Proving Temple's hypothesis for ¹Ag, ³B₃u and ¹B₃u in He₄⁶⁺ (R × 3R/2 rectangle, R = 1.25 bohr)

Two electrons move in the continuum around fixed nuclei: He(1), He(2), He(3) and He(4) go round a rectangle, whose side He(1)–He(2) is R and whose side He(2)–He(3) is 3R/2, where R = 1.25. In atomic units Ĥ = h₁ + h₂ + 1/r₁₂, with h = −∇²/2 − 2/r_He(1) − 2/r_He(2) − 2/r_He(3) − 2/r_He(4). Energies omit the nuclear repulsion, 2·4/1.25 + 2·4/1.875 + 2·4/2.253 ≈ 14.217. The point group is D2h, with He(1) at (−0.94, −0.63, 0), He(2) at (−0.94, 0.63, 0), He(3) at (0.94, 0.63, 0) and He(4) at (0.94, −0.63, 0). In each of the sectors ¹Ag (totally symmetric), ³B₃u (transforming like x) and ¹B₃u, the levels are E₀ ≤ E₁ ≤ …, with each multiplet counted once. How much repulsion must a bound on E₁ keep for Temple's inequality to bound E₀?

Bounds are rounded outwards (lower ones and ρ down, upper ones up). Gaps and widths come from the printed numbers, and the gaps are rounded up.

For a normalized ψ of K symmetrized correlated Gaussians, λ = ⟨Ĥ⟩ is an upper bound and r = (Ĥ − λ)ψ is the residual. If λ < ρ ≤ E₁, then (Ĥ − E₀)(Ĥ − ρ) ≥ 0, which gives Temple's E₀ ≥ λ − ‖r‖²/(ρ − λ). Even with half its kinetic energy, h is certified to stay above −8.9. So with T the electrons' kinetic energy and any s > 0, Ĥ + c ≥ (T + s)/2 for c = 17.8 + s/2. Dividing the product by Ĥ + c discounts the residual's short wavelengths, and gives the weighted bound E₀ ≥ λ − μ(ρ + c)/(ρ − λ) for a certified μ ≥ 2⟨r|(T + s)⁻¹|r⟩. Both norms are rounded up far enough to cover the rounding of λ.

The states of h below −1.88 are counted by the eigenvalues above 1 of its Birman–Schwinger kernel. Expanding that in 1540 Sturmians, with a bound on the rest, shows that eigenvalue number 21 is at most 0.965, so there are only 20: 5×ag + 4×b₃u + 3×b₂u + 2×b₁g + 3×b₁u + b₂g + b₃g + au. Gaussian orbitals |i⟩ approximate those, and 2×ag + b₂g + b₃g + 2×b₃u + b₂u more allow for correlation. Bounds on their residuals prove h ≥ Σ eᵢ|i⟩⟨i| − 1.88(1 − P), where P projects on all 27. These are the main ones used below, with their radius about the centre of charge and their e:

orbital | √⟨r²⟩ | e
1ag | 1.13 | −6.239
1b₃u | 1.27 | −5.721
1b₂u | 1.32 | −4.925
1b₁g | 1.41 | −4.446
2ag | 1.5 | −3.536
3ag | 2.0 | −3.013
2b₃u | 2.4 | −2.674
3b₂u | 2.3 | −2.322
2b₁g | 2.8 | −2.086
5ag | 2.9 | −2.013

Without repulsion a configuration has its bare energy, the sum of its e. A state with an electron outside P is only known to lie above −6.239 − 1.88 = −8.119, a ceiling on every bound from these orbitals. Bazley's projection restores part of the repulsion: by Cauchy–Schwarz, 1/r₁₂ is at least the operator that is (Q r₁₂ Q)⁻¹ on a set Q of configurations and 0 elsewhere, so that replacement lowers every level. A bound is set either by an eigenvalue of the matrix inside Q or by something left outside. Q starts from the lowest two configurations. Each later step adds the lowest one outside if that holds the bound down, and otherwise the one that gains most at that step. The first few give a certificate: with their bare energies D on a diagonal and a rounded matrix M ≥ Q r₁₂ Q, completing squares in D + M⁻¹ − x leaves as many negative ones as there are eigenvalues below x. That is done with the exact M⁻¹ and shown rounded, without terms under 0.0005, and rounding M and x can leave it a little below the table's row for the same configurations. The conclusions use each table's last row, and not these short certificates. Each table also shows how far below λ the two bounds on E₀ fall with that ρ, rounded up.

¹Ag has 7·8/2 (ag⊗ag) + 6·7/2 (b₃u⊗b₃u) + 4·5/2 (b₂u⊗b₂u) + 2·3/2 (b₁g⊗b₁g) + 3·4/2 (b₁u⊗b₁u) + 2·3/2 (b₂g⊗b₂g) + 2·3/2 (b₃g⊗b₃g) + 1·2/2 (au⊗au) = 75 configurations. With K = 256 (120 s), λ = −11.6977596, ‖r‖² = 0.0773, s = 2, c = 18.8 and μ = 2.83×10⁻⁶.

added to Q | its bare energy | ρ set by | ρ | ρ − λ | Temple gap | weighted gap
nothing |  | (1b₃u)² | −11.442 | 0.2557596 | 0.303 | 0.0000815
(1ag)² | −6.239 − 6.239 = −12.478 | (1b₃u)² | −11.442 | 0.2557596 | 0.303 | 0.0000815
(1b₃u)² | −5.721 − 5.721 = −11.442 | Q's matrix | −10.728 | 0.9697596 | 0.0798 | 0.0000236
1b₃u 2b₃u | −5.721 − 2.674 = −8.395 | Q's matrix | −10.714 | 0.9837596 | 0.0786 | 0.0000233
(1b₁g)² | −4.446 − 4.446 = −8.892 | Q's matrix | −10.701 | 0.9967596 | 0.0776 | 0.0000230
1ag 2ag | −6.239 − 3.536 = −9.775 | Q's matrix | −10.690 | 1.0077596 | 0.0768 | 0.0000228
(1b₂u)² | −4.925 − 4.925 = −9.850 | Q's matrix | −10.682 | 1.0157596 | 0.0762 | 0.0000227
all 75 |  | Q's matrix | −10.632 | 1.0657596 | 0.0726 | 0.0000217

Dropping the repulsion already gives ρ > λ. For the first three, with x = −10.715:

rows of M | rows of M⁻¹, to four decimals | diagonal of D + M⁻¹ − x
1.464  −0.444  0.009 | 0.7460  0.2081  0.0217 | −1.0170
−0.444  1.622  −0.288 | 0.2081  0.6877  0.0799 | −0.0393
0.009  −0.288  2.455 | 0.0217  0.0799  0.4166 | 2.7366

The quadratic form is about 2.737(v₃ + 0.008v₁ + 0.029v₂)² − 1.017(v₁ − 0.204v₂)² + 0.0006v₂². Outside Q nothing is below (1b₂u)² at −9.850, so E₁ ≥ −10.715, against the table's −10.714.

³B₃u has 7·6 (ag⊗b₃u) + 4·2 (b₂u⊗b₁g) + 3·2 (b₁u⊗b₂g) + 2·1 (b₃g⊗au) = 58 configurations. With K = 256 (110 s), λ = −11.41753909, ‖r‖² = 0.0723, s = 5, c = 20.3 and μ = 1.14×10⁻⁶.

added to Q | its bare energy | ρ set by | ρ | ρ − λ | Temple gap | weighted gap
nothing |  | 1b₂u 1b₁g | −9.371 | 2.04653909 | 0.0354 | 0.00000609
1ag 1b₃u | −6.239 − 5.721 = −11.960 | 1b₂u 1b₁g | −9.371 | 2.04653909 | 0.0354 | 0.00000609
1b₂u 1b₁g | −4.925 − 4.446 = −9.371 | 1b₃u 2ag | −9.257 | 2.16053909 | 0.0335 | 0.00000583
1b₃u 2ag | −5.721 − 3.536 = −9.257 | 1ag 2b₃u | −8.913 | 2.50453909 | 0.0289 | 0.00000519
1ag 2b₃u | −6.239 − 2.674 = −8.913 | Q's matrix | −8.913 | 2.50453909 | 0.0289 | 0.00000519
1b₁g 3b₂u | −4.446 − 2.322 = −6.768 | Q's matrix | −8.905 | 2.51253909 | 0.0288 | 0.00000518
1b₂u 2b₁g | −4.925 − 2.086 = −7.011 | Q's matrix | −8.903 | 2.51453909 | 0.0288 | 0.00000517
all 58 |  | Q's matrix | −8.894 | 2.52353909 | 0.0287 | 0.00000516

Dropping the repulsion already gives ρ > λ. For the first three, with x = −8.914:

rows of M | rows of M⁻¹, to four decimals | diagonal of D + M⁻¹ − x
1.996  −0.170  −0.404 | 0.5264  0.0419  0.1081 | −2.5196
−0.170  2.197  −0.024 | 0.0419  0.4586  0.0141 | 0.0016
−0.404  −0.024  1.977 | 0.1081  0.0141  0.5281 | 0.1851

The quadratic form is about −2.520(v₁ − 0.017v₂ − 0.043v₃)² + 0.190(v₃ + 0.084v₂)² + 0.0009v₂². Outside Q nothing is below 1ag 2b₃u at −8.913, so E₁ ≥ −8.914, against the table's −8.913.

¹B₃u has 7·6 (ag⊗b₃u) + 4·2 (b₂u⊗b₁g) + 3·2 (b₁u⊗b₂g) + 2·1 (b₃g⊗au) = 58 configurations. With K = 256 (110 s), λ = −10.8719085, ‖r‖² = 0.0784, s = 5, c = 20.3 and μ = 2.04×10⁻⁶.

added to Q | its bare energy | ρ set by | ρ | ρ − λ | Temple gap | weighted gap
nothing |  | 1b₂u 1b₁g | −9.371 | 1.5009085 | 0.0523 | 0.0000149
1ag 1b₃u | −6.239 − 5.721 = −11.960 | 1b₂u 1b₁g | −9.371 | 1.5009085 | 0.0523 | 0.0000149
1b₂u 1b₁g | −4.925 − 4.446 = −9.371 | 1b₃u 2ag | −9.257 | 1.6149085 | 0.0486 | 0.0000140
1b₃u 2ag | −5.721 − 3.536 = −9.257 | 1ag 2b₃u | −8.913 | 1.9589085 | 0.0401 | 0.0000119
1ag 2b₃u | −6.239 − 2.674 = −8.913 | 1b₃u 3ag | −8.734 | 2.1379085 | 0.0367 | 0.0000111
1b₃u 3ag | −5.721 − 3.013 = −8.734 | Q's matrix | −8.671 | 2.2009085 | 0.0357 | 0.0000108
1b₃u 5ag | −5.721 − 2.013 = −7.734 | Q's matrix | −8.659 | 2.2129085 | 0.0355 | 0.0000108
all 58 |  | Q's matrix | −8.644 | 2.2279085 | 0.0352 | 0.0000107

Dropping the repulsion already gives ρ > λ. For the first three, with x = −8.65:

rows of M | rows of M⁻¹, to four decimals | diagonal of D + M⁻¹ − x
1.108  −0.279  −0.134 | 0.9628  0.1994  0.0835 | −2.3472
−0.279  1.360  −0.031 | 0.1994  0.7769  0.0314 | 0.0559
−0.134  −0.031  1.619 | 0.0835  0.0314  0.6252 | 0.0182

The quadratic form is about −2.347(v₁ − 0.085v₂ − 0.036v₃)² + 0.0729(v₂ + 0.528v₃)² + 0.0008v₃². Outside Q nothing is below 1ag 2b₃u at −8.913, so E₁ ≥ −8.913.

Below, E₀ is enclosed by λ and the smallest gap. Separate Ritz calculations bound E₁ from above. The width of E₀'s enclosure is given relative to the ionization energy (the ion's ground energy, from a separate trial function, less this level's upper bound: −6.238 + 11.697 = 5.459 for ¹Ag, −6.238 + 11.417 = 5.179 for ³B₃u, −6.238 + 10.871 = 4.633 for ¹B₃u).

sector | leading configurations of E₀ → E₁ (uncertified) | E₀ | width | E₁ | E₁ − E₀
¹Ag | (1ag)² (92%) → (1b₃u)² (90%) | [−11.6977813, −11.6977596] | 0.00040% | [−10.632, −10.562] | [1.065, 1.136]
³B₃u | 1ag 1b₃u (over 99%) → 1b₂u 1b₁g (97%) | [−11.41754425, −11.41753909] | 0.00010% | [−8.894, −8.877] | [2.523, 2.541]
¹B₃u | 1ag 1b₃u (97%) → 1b₃u 2ag (54%) | [−10.8719192, −10.8719085] | 0.00023% | [−8.644, −8.604] | [2.227, 2.268]

The second Ritz value of ψ's Gaussians, −8.601 in ¹B₃u, is above E₁ and would be a false ρ. The lowest triplet is ³B₃u, as the same methods give ³B₂u ≥ −10.582, ³B₁g ≥ −10.122, ³B₁u ≥ −9.368 and at least −9.170 in every other sector.